Bounds from concavity in the spinless t–V model on the triangular tube at n = 1/2

Spinless fermions move on an infinite one-dimensional lattice with sites A, B and C in each cell. Each cell's bonds, with the far end's cell offset in brackets, are of two types:
  α (legs): A–A(1), B–B(1), C–C(1), with t = 1, V = 3
  β (rungs): A–B, A–C, B–C, with t = 0.7, V = 2.1
Each site has four bonds.

  H = Σ_bonds [−t T_ij + V q_i q_j],

with T_ij = c†_i c_j + h.c. and q_i = n_i − ½. There are n = 1/2 fermions per site, or 3/2 per cell, and e is the ground-state energy per site. Let x = 0.7 be the hopping on the β bonds. What do energy bounds at other values of x prove about w = ⟨∂H/∂x⟩ per site, in any ground state at x = 0.7?

Bounds on e and w are rounded outwards (lower ones down, upper ones up). Gaps come from the printed numbers.

Here w = −⟨T_ij on β bonds⟩, averaged over equivalent terms. The ground state at x = 0.7 is a trial state at any other x, so e(x) ≤ e(0.7) + (x − 0.7)w. A lower bound at a larger x therefore limits w from below, and one at a smaller x from above.

Lower bounds come from Anderson's argument. In a symmetry-averaged state equivalent terms have equal means, so one cell of H − μ Σ q_i has the same mean as any cluster operator h with the same total coefficient for each type of term. That mean is at least the lowest level of h over all particle numbers. All sites are equivalent. The coefficients are optimized on the sites A0 B0 A1 B1 C1 A2, and then on A0 B0 C0 A1 B1 C1 A2 B2 C2 A3 B3 C3 A4, in 3 s a point. Sites are named by position, so B1 is site B of cell 1. Upper bounds are from matrix-product states of bond dimension up to 56. The gap between the two is given relative to the energy that the upper bound gains over uncorrelated sites, filled at random. These have energy 0.

At x = 0.7, with sites numbered from 1 as listed, the coefficients on six sites, at μ = 0.01, round to
  h = −1.49 T_13 − 0.04 T_24 − 1.47 T_36 − 0.29 T_12 − T_34 − 0.81 T_35 + 4.54 q_1 q_3 + 0.47 q_2 q_4 + 3.99 q_3 q_6 − 0.4 q_1 q_2 + 2.67 q_3 q_4 + 2.5 q_3 q_5 + 1.53 q_4 q_5 − 0.03 q_2 + 0.01 q_3 − 0.03 q_4 − 0.01 q_5 + 0.03 q_6.
With 0, 1, 2, … fermions the lowest levels are about 3.84, −4.04, −4.168, −4.171, −4.164, −4.09, 3.81. The proved minimum gives e ≥ −4.1709/3 ≥ −1.391. A separate certificate, not shown, has less rounded coefficients, and its own minimum over all particle numbers gives −1.389.

At x = 1.4, the coefficients on six sites, at μ = −0.04, round to
  h = −1.52 T_13 − 0.32 T_24 − 1.16 T_36 − 0.8 T_12 − 1.84 T_34 − 1.29 T_35 − 0.27 T_45 + 4.24 q_1 q_3 + 1.37 q_2 q_4 + 3.39 q_3 q_6 − 1.04 q_1 q_2 + 2.87 q_3 q_4 + 2.81 q_3 q_5 + 1.66 q_4 q_5 + 0.15 q_1 + 0.13 q_2 − 0.03 q_3 − 0.14 q_4 − 0.15 q_5 + 0.16 q_6.
The levels are about 3.76, −4.46, −4.821, −4.822, −4.822, −4.21, 3.88. The proved minimum gives e ≥ −4.8224/3 ≥ −1.608.

The table's other lower bounds, including all those on 13 sites, come from separate certificates that are not shown. Unless stated otherwise, what follows uses the better lower bound in each row.
x | lower bound, 6 sites | lower bound, 13 sites | upper bound | gap
0 | −1.300 | −1.222 | – | –
0.175 | −1.307 | −1.225 | – | –
0.35 | −1.325 | −1.233 | −1.173 | 5.1%
0.525 | −1.352 | −1.246 | – | –
0.7 | −1.389 | −1.264 | −1.200 | 5.3%
1.05 | −1.486 | −1.314 | – | –
1.4 | −1.608 | −1.385 | −1.322 | 4.8%
2.1 | −1.905 | −1.657 | – | –
2.8 | −2.244 | −1.995 | – | –

The chords from x = 0.7 are:
  to 0: w ≤ (−1.200 + 1.222)/0.7 ≤ 0.032
  to 0.175: w ≤ (−1.200 + 1.225)/0.525 ≤ 0.048
  to 0.35: w ≤ (−1.200 + 1.233)/0.35 ≤ 0.095
  to 0.525: w ≤ (−1.200 + 1.246)/0.175 ≤ 0.263
  to 1.05: w ≥ (−1.314 + 1.200)/0.35 ≥ −0.326
  to 1.4: w ≥ (−1.385 + 1.200)/0.7 ≥ −0.265
  to 2.1: w ≥ (−1.657 + 1.200)/1.4 ≥ −0.327
  to 2.8: w ≥ (−1.995 + 1.200)/2.1 ≥ −0.379
So −0.265 ≤ w ≤ 0.032, from x = 1.4 and 0. The trial state has −0.107 (uncertified). With six sites the range is −0.498 to 0.143. The short chord to 1.05 is not the best, and over so small a step the gap 0.064 amounts to 0.18 in w.

At x = 0.35 the best chords go to 1.05 and 0: w ≥ (−1.314 + 1.173)/0.7 ≥ −0.202 and w ≤ (−1.173 + 1.222)/0.35 ≤ 0.140, against −0.051 in the trial state.
At x = 1.4 the best chords go to 2.1 and 0.525: w ≥ (−1.657 + 1.322)/0.7 ≥ −0.479 and w ≤ (−1.322 + 1.246)/0.875 ≤ −0.086, against −0.248 in the trial state.
These two ranges overlap, so they do not prove that w changes at all. Concavity also fills in the table: e(0.875) is at least the average of −1.264 and −1.314, so at least −1.289, and at most −1.200 + 0.175 × (0.032) ≤ −1.194.